Weighted clusters for the spin-1/2 XXZ model on the stacked triangular kagome lattice, J = (−1, −1, −1, −1), Δ = −1.5

Spins 1/2 sit on the infinite stacked triangular kagome lattice (identical layers directly above each other). Its 3D cell has nine sites (A1 to A3, B1 to B6), and B5(0,−1,0) is B5 shifted by (0,−1,0) cells. Each cell's 27 bonds form four symmetry classes:
class 1, J₁ = −1: A1–B1, A1–B3, A1–B5(0,−1,0), A1–B6(0,−1,0), A2–B1, A2–B2, A2–B4, A2–B5, A3–B2, A3–B3, A3–B4(−1,0,0), A3–B6(−1,0,0) (in a layer, making sheets)
class 2, J₂ = −1: B1–B2, B1–B3, B2–B3, B4–B5, B4–B6, B5–B6 (in a layer, making triangles)
class 3, J₃ = −1: A1–A1(0,0,1), A2–A2(0,0,1), A3–A3(0,0,1) (between layers, making chains)
class 4, J₄ = −1: B1–B1(0,0,1), B2–B2(0,0,1), B3–B3(0,0,1), B4–B4(0,0,1), B5–B5(0,0,1), B6–B6(0,0,1) (between layers, making chains)
H = Σ J (SˣᵢSˣⱼ + SʸᵢSʸⱼ + Δ SᶻᵢSᶻⱼ) counts each bond once, with Δ = −1.5 and ħ = 1. Bound the ground-state energy per site, e.

Bounds are rounded outwards (lower ones down, upper ones up). Unless stated otherwise, gaps and percentages come from the printed numbers.

Let t₁, t₂, t₃, t₄ be the means of ⟨SˣSˣ + SʸSʸ⟩ over each class and z₁, z₂, z₃, z₄ those of ⟨SᶻSᶻ⟩ over each class. Then e = −(4/3)t₁ − (2/3)t₂ − (1/3)t₃ − (2/3)t₄ + 2z₁ + z₂ + 0.5 z₃ + z₄. One bond splits by its total Sᶻ, with levels −0.875, 0.125, 0.375. Term by term, e ≥ −3 × 0.875 = −2.6250.

Any state bounds e from above. These repeat a unit along the given cell vectors, perhaps with commuting or disjoint gates on top, so that interval arithmetic can evaluate them on the infinite lattice.
optimized unit | repeated by | e ≤
nine unentangled spins | (1,0,0) (0,1,0) (0,0,1) | −0.75 + 10⁻⁶
nine spins with 27 commuting gates exp(−iθSᶻSᶻ), one a bond, in local axes | (1,0,0) (0,1,0) (0,0,1) | −0.9089
one 16-site and one 11-site cluster | (1,0,0) (0,1,1) (0,0,3) | −0.8959
one 16-site and one 11-site cluster joined by six 4-site and one 3-site gate | (1,0,1) (1,−1,−1) (0,0,3) | −0.9479

For Anderson's cluster bound, spread one cell's total couplings, −12 for t₁, −6 for t₂, −3 for t₃, −6 for t₄, 18 for z₁, 9 for z₂, 4.5 for z₃ and 9 for z₄, over the matching terms in a cluster, to make an operator W. Averaged over its symmetry copies, ⟨W⟩ = 9e in the ground state, so e ≥ λ/9 for its lowest eigenvalue λ. The weights can be tuned, and other terms added with weights that cancel over equivalent places, since neither changes that average. These are five of 38 clusters tried with tuned weights, each the best trade-off of bound and simplicity in its size range, except IV, picked as a weaker contrast:
I, a class-1 bond with six of its nine neighbours: A1, B1, B3, A2, A1(0,0,1), A1(0,0,−1), B1(0,0,1), B1(0,0,−1)
II, a class-1 bond with eight of its nine neighbours: A1, B1, B3, B2, A2, B6(0,−1,0), A1(0,0,1), A1(0,0,−1), B1(0,0,1), B1(0,0,−1)
III, a class-1 bond with its nine neighbours: A1, B1, B3, B2, A2, B6(0,−1,0), B5(0,−1,0), A1(0,0,1), A1(0,0,−1), B1(0,0,1), B1(0,0,−1)
IV, a square with eight of its twelve neighbours: B1, B2, B2(0,0,1), B1(0,0,1), B3, B3(0,0,1), A2, A2(0,0,1), A1, A3, A1(0,0,1), A3(0,0,1)
V, a class-1 bond with its nine neighbours and three further sites: A1, B1, B3, B2, A2, B6(0,−1,0), B5(0,−1,0), A1(0,0,1), A1(0,0,−1), B1(0,0,1), B1(0,0,−1), B3(0,0,1), B3(0,0,−1), A3(1,−1,0)

The table has certified lower bounds on e, with the number of free weights in brackets. The gap is from a row's best bound to the best trial state's energy, relative to that energy's magnitude, 0.9479.
cluster | sites | bonds by class | equal weights | tuned weights | added pair terms | added four-site terms | gap | seconds
I | 8 | 5+1+2+2 | −1.3202 | −1.1524 (6) | −1.1370 (12) | −1.1358 (40) | 20% | 0.8
II | 10 | 7+3+2+2 | −1.2530 | −1.0721 (14) | −1.0647 (26) | not run | 12% | 1
III | 11 | 8+4+2+2 | −1.2370 | −1.0521 (18) | −1.0438 (38) | not run | 10% | 3
IV | 12 | 12+6+3+3 | −1.1784 | none free | none free | none free | 24% | 0.5
V | 14 | 11+6+2+4 | −1.1775 | −1.0485 (26) | −1.0401 (72) | not run | 9.7% | 51
On V, tuned weights close 56% of the gap from −1.1775 and added pair terms 3.7%. The 11 sites of III beat the 12 of IV by 0.1346.

Number the sites of I from 1 to 8. Each row's terms share its weight evenly.
for | terms | equal weight | mean in a ground state of that W | tuned weight
t₁ | 1–2 | −2.4 | 0.210 | −9.2
t₁ | 1–3 | −2.4 | 0.291 | 1.1
t₁ | 2–4 | −2.4 | 0.278 | −4.2
t₁ | 5–7, 6–8 | −4.8 | 0.433 | 0.3
t₂ | 2–3 | −6 | 0.367 | −6
t₃ | 1–5, 1–6 | −3 | 0.192 | −3
t₄ | 2–7, 2–8 | −6 | 0.163 | −6
z₁ | 1–2 | 3.6 | −0.009 | 5.2
z₁ | 1–3 | 3.6 | −0.081 | 8.2
z₁ | 2–4 | 3.6 | −0.066 | 4.4
z₁ | 5–7, 6–8 | 7.2 | −0.207 | 0.2
z₂ | 2–3 | 9 | −0.142 | 9
z₃ | 1–5, 1–6 | 4.5 | −0.065 | 4.5
z₄ | 2–7, 2–8 | 9 | −0.062 | 9
Equal weights let z₁ be −0.207 on 5–7 but −0.009 on the equivalent 1–2. Tuning gives these two terms the weights 0.10 and 5.2, and both means become −0.070 in a mixture of the tuned W's lowest states. For total Sᶻ = 0, 1, 2, 3, 4, W's lowest levels are −10.3706, −10.3615, −10.3753, −7.5194, 10.1250. With these rounded weights, interval Cholesky factorization proves W ≥ −10.3753, so e ≥ −1.1529. The table's −1.1524 comes from a separate certificate, with the weights tuned to seven decimals.

That optimum still tells apart operators that the lattice makes equivalent. Added terms equalize the sets (a) and (b) in turn.
set | added terms | mean just before its turn | weight
(a) | SˣSˣ + SʸSʸ on 1–7, 1–8 | 0.199 | −1.23
(a) | SˣSˣ + SʸSʸ on 2–5, 2–6 | 0.182 | −4.47
(a) | SˣSˣ + SʸSʸ on 3–5, 3–6 | 0.193 | 1.78
(a) | SˣSˣ + SʸSʸ on 4–7, 4–8 | 0.245 | 3.92
(b) | Sᶻ₁Sᶻ₇, Sᶻ₁Sᶻ₈ | 0.029 | 0.55
(b) | Sᶻ₂Sᶻ₅, Sᶻ₂Sᶻ₆ | 0.029 | 0.57
(b) | Sᶻ₃Sᶻ₅, Sᶻ₃Sᶻ₆ | 0.024 | −1.41
(b) | Sᶻ₄Sᶻ₇, Sᶻ₄Sᶻ₈ | 0.030 | 0.29
The 14 earlier weights are now −3.59, −1.26, −6.53, −0.62, −6, −3, −6, 11.79, 5.68, 1.28, −0.75, 9, 4.5, 9. With this rounding, W ≥ −10.2335, so e ≥ −1.1371, a gain of 0.0158. With unrounded weights, the two steps bring 97% and 3% of the gain. The table's −1.1370 comes from a separate certificate, with the weights tuned to seven decimals.

The best lower bound is the table's entry for V with added pair terms, whose certificate isn't printed. So −1.0401 ≤ e ≤ −0.9479, which is 0.1979 to 0.2901 below the unentangled state's −0.75.
uncertified mean | optimum of cluster V | best trial state | difference × coefficient in e
t₁ | 0.2394 | 0.2417 | −0.0031
t₂ | 0.2408 | 0.2590 | −0.0121
t₃ | 0.2505 | 0.2472 | 0.0011
t₄ | 0.2528 | 0.2438 | 0.0060
z₁ | −0.0616 | −0.0418 | 0.0396
z₂ | −0.0493 | −0.0445 | 0.0048
z₃ | −0.0895 | −0.0541 | 0.0177
z₄ | −0.0909 | −0.0530 | 0.0379
The last column adds up to 0.0919, which differs from cluster V's gap of 0.0922 owing to rounding.

Retuning cluster III, without added terms, at other values of Δ gives these bounds, beside some of its uncertified means:
Δ | e ≥ | z₁ | z₂ | z₃ | z₄
−3 | −1.4683 | −0.08 | −0.06 | −0.19 | −0.18
−2.5 | −1.3068 | −0.08 | −0.06 | −0.16 | −0.16
−2 | −1.1659 | −0.08 | −0.05 | −0.13 | −0.12
−1 | −0.9649 | −0.05 | −0.04 | −0.06 | −0.06
−0.5 | −0.8964 | −0.04 | −0.04 | −0.04 | −0.04
0.5 | −0.7900 | −0.03 | −0.03 | −0.03 | −0.03
Used as a trial state at another Δ, the original ground state has energy e + (−(4/3)z₁ − (2/3)z₂ − (1/3)z₃ − (2/3)z₄)(Δ + 1.5), which can't be below that row's bound. Since e ≤ −0.9479, Δ = 0.5 gives (4/3)z₁ + (2/3)z₂ + (1/3)z₃ + (2/3)z₄ ≤ (−0.7900 + 0.9479)/(−2) ≤ −0.078 and Δ = −3 gives (4/3)z₁ + (2/3)z₂ + (1/3)z₃ + (2/3)z₄ ≥ (−1.4683 + 0.9479)/1.5 ≥ −0.347.